When does the tail 1/r⁶ + 1/r⁸ + 1/r¹⁰ outside a hard core first bind in two dimensions, |m| = 1? Pointwise and averaged bounds

Take H = −∇² − g v(r) (ħ = 1, mass ½) in the continuum in two dimensions, with v(r) = 1/r⁶ + 1/r⁸ + 1/r¹⁰ outside a hard core at r = 1, where the wavefunction vanishes. Bound states with |m| = 1 appear at g = g₁, g₂, …. Write the radial function at zero energy as f/r, and bound g₁ by iterating from f₀ = 1 − 1/r. Compare the start 1 − 1/r², and the case of |m| = 2.

Bounds are rounded outwards (lower ones down, upper ones up), and Temple's parameter ρ is rounded down. Errors and gaps come from the printed numbers.

Let h = Gf be the bounded solution of −h″ + h′/r = v f with h(1) = 0. G has a positive kernel and eigenvalues 1/gⱼ, so g₁ lies between the extremes of f/Gf for any positive f (Collatz–Wielandt). Put fₙ₊₁ = Gfₙ.

v f₀ = 1/r⁶ − 1/r⁷ + 1/r⁸ − 1/r⁹ + 1/r¹⁰ − 1/r¹¹
f₁ = 9/440 − 1/(24r⁴) + 1/(35r⁵) − 1/(48r⁶) + 1/(63r⁷) − 1/(80r⁸) + 1/(99r⁹)
f₀/f₁ has an interior minimum just above 19.8 at r ≈ 1.1, and has its maximum 1/(9/440) = 440/9 ≈ 48.889 at r = ∞. Then f₂, f₃ and f₄ are found in the same way, but not written out.

G is symmetric, so aᵢ₊ⱼ = ∫₁^∞ v fᵢ fⱼ dr/r depends only on i + j, and each aₖ/aₖ₊₁ is a Rayleigh quotient above g₁.
a₀ = 1/6 − 2/7 + 1/4 − 2/9 + 1/5 − 2/11 + 1/12 = 71/6930 ≈ 0.01024531
a₁ = 491627/1066965900 ≈ 0.0004607711, a₀/a₁ = 32794190/1474881 ≈ 22.23514
a₂ ≈ 0.000021013909, a₁/a₂ ≈ 21.92696
a₃ ≈ 9.6104748×10⁻⁷, a₂/a₃ ≈ 21.86563
a₄ ≈ 4.3980237×10⁻⁸, a₃/a₄ ≈ 21.85180

Temple's inequality needs a number ρ ≤ g₂. Here Tr G = ∫₁^∞ r v (1 − 1/r²) dr/2 = 3/40 = 0.075, so g₁ ≤ a₁/a₂ ≤ 21.93 gives g₂ ≥ 1/(3/40 − 1/21.93) ≥ 34. With ρ = 34, g₁ ≥ (ρaₖ₊₁ − aₖ)/(ρaₖ₊₂ − aₖ₊₁) if the numerator is positive, and k = 0 gives about 0.00542091/0.000253702. The row for fₙ gives the extremes of fₙ₋₁/fₙ, and then Temple's lower and Rayleigh's upper bound from the unrounded moments up to a₂ₙ, each pair with its relative gap.

iterate | least ratio | greatest | gap/g₁ | Temple | Rayleigh | gap/g₁
f₁ | 19.8 | 48.9 | 133% | 21.36 | 21.927 | 2.6%
f₂ | 21.13 | 23.7 | 12% | 21.826 | 21.8519 | 0.12%
f₃ | 21.62 | 22.17 | 2.5% | 21.8462 | 21.84772 | 0.0070%
f₄ | 21.787 | 21.919 | 0.60% | 21.847383 | 21.847471 | 0.00040%

A validated node count gives 21.8474547 < g₁ < 21.8474548, and g₂ ≈ 88.17. Measured from the middle of that interval, the last step divided the least ratio's error by 3.8 and Rayleigh's by 16. Knowing g₂ ≥ 88.1 would raise Temple's bound at f₂ to 21.84724, and cut its error from 0.098% to 0.00098%.

Starting instead from f₀ = 1 − 1/r²:
v f₀ = 1/r⁶ − 1/r¹²
f₁ = 1/30 − 1/(24r⁴) + 1/(120r¹⁰)
f₀/f₁ has an interior minimum just above 20.94 at r ≈ 1.2, and has its maximum 1/(1/30) = 30 at r = ∞.
v f₁ = 1/(30r⁶) + 1/(30r⁸) − 1/(120r¹⁰) − 1/(24r¹²) − 1/(24r¹⁴) + 1/(120r¹⁶) + 1/(120r¹⁸) + 1/(120r²⁰)
f₂ = 33/22400 − 1/(720r⁴) − 1/(1440r⁶) + 1/(9600r⁸) + 1/(2880r¹⁰) + 1/(4032r¹²) − 1/(26880r¹⁴) − 1/(34560r¹⁶) − 1/(43200r¹⁸)
f₁/f₂ has an interior minimum just above 21.62 at r ≈ 1.1, and has its maximum (1/30)/(33/22400) = 2240/99 ≈ 22.626 at r = ∞.
a₀ = 1/6 − 1/8 − 1/12 + 1/14 = 5/168 ≈ 0.02976190
a₁ = 1/180 − 1/240 − 1/360 + 1/320 − 1/2640 = 43/31680 ≈ 0.001357323, a₀/a₁ = 6600/301 ≈ 21.92691
a₂ = 214783/3459456000 ≈ 0.00006208577, a₁/a₂ = 4695600/214783 ≈ 21.86207
So a₁/a₂ gives g₁ ≤ 21.863, an error of 0.071% instead of 0.36%, and f₁/f₂ lies between 21.62 and 22.63, a gap of 4.6% instead of 12%.

For |m| = 2, the radial function is f/r², −h″ + 3h′/r = v f with h(1) = 0, and aᵢ₊ⱼ = ∫₁^∞ v fᵢ fⱼ dr/r³. From f₀ = 1 − 1/r:
v f₀ = 1/r⁶ − 1/r⁷ + 1/r⁸ − 1/r⁹ + 1/r¹⁰ − 1/r¹¹
f₁ = 1751/120120 − 1/(32r⁴) + 1/(45r⁵) − 1/(60r⁶) + 1/(77r⁷) − 1/(96r⁸) + 1/(117r⁹)
f₀/f₁ has an interior minimum just above 29.1 at r ≈ 1.2, and has its maximum 1/(1751/120120) = 120120/1751 ≈ 68.601 at r = ∞. Then f₂ is found in the same way, but not written out.
a₀ = 1/8 − 2/9 + 1/5 − 2/11 + 1/6 − 2/13 + 1/14 = 1877/360360 ≈ 0.005208680
a₁ ≈ 0.00016844096, a₀/a₁ ≈ 30.92288
a₂ ≈ 5.4777334×10⁻⁶, a₁/a₂ ≈ 30.75012
a₃ ≈ 1.7834470×10⁻⁷, a₂/a₃ ≈ 30.71430
a₄ ≈ 5.8081946×10⁻⁹, a₃/a₄ ≈ 30.70570
Tr G² = 5707/4838400 ≈ 0.001179522 and g₁ ≤ a₁/a₂ ≤ 30.76 allow ρ = 90.2. Temple's quotient at f₂ is about 0.00001060896/(3.455544×10⁻⁷), so the moments give 30.7012 ≤ g₁ ≤ 30.7058, while f₁/f₂ lies between 30.25 and 33.2. These gaps are 0.015% and 9.6% of the node count's g₁ ≈ 30.703.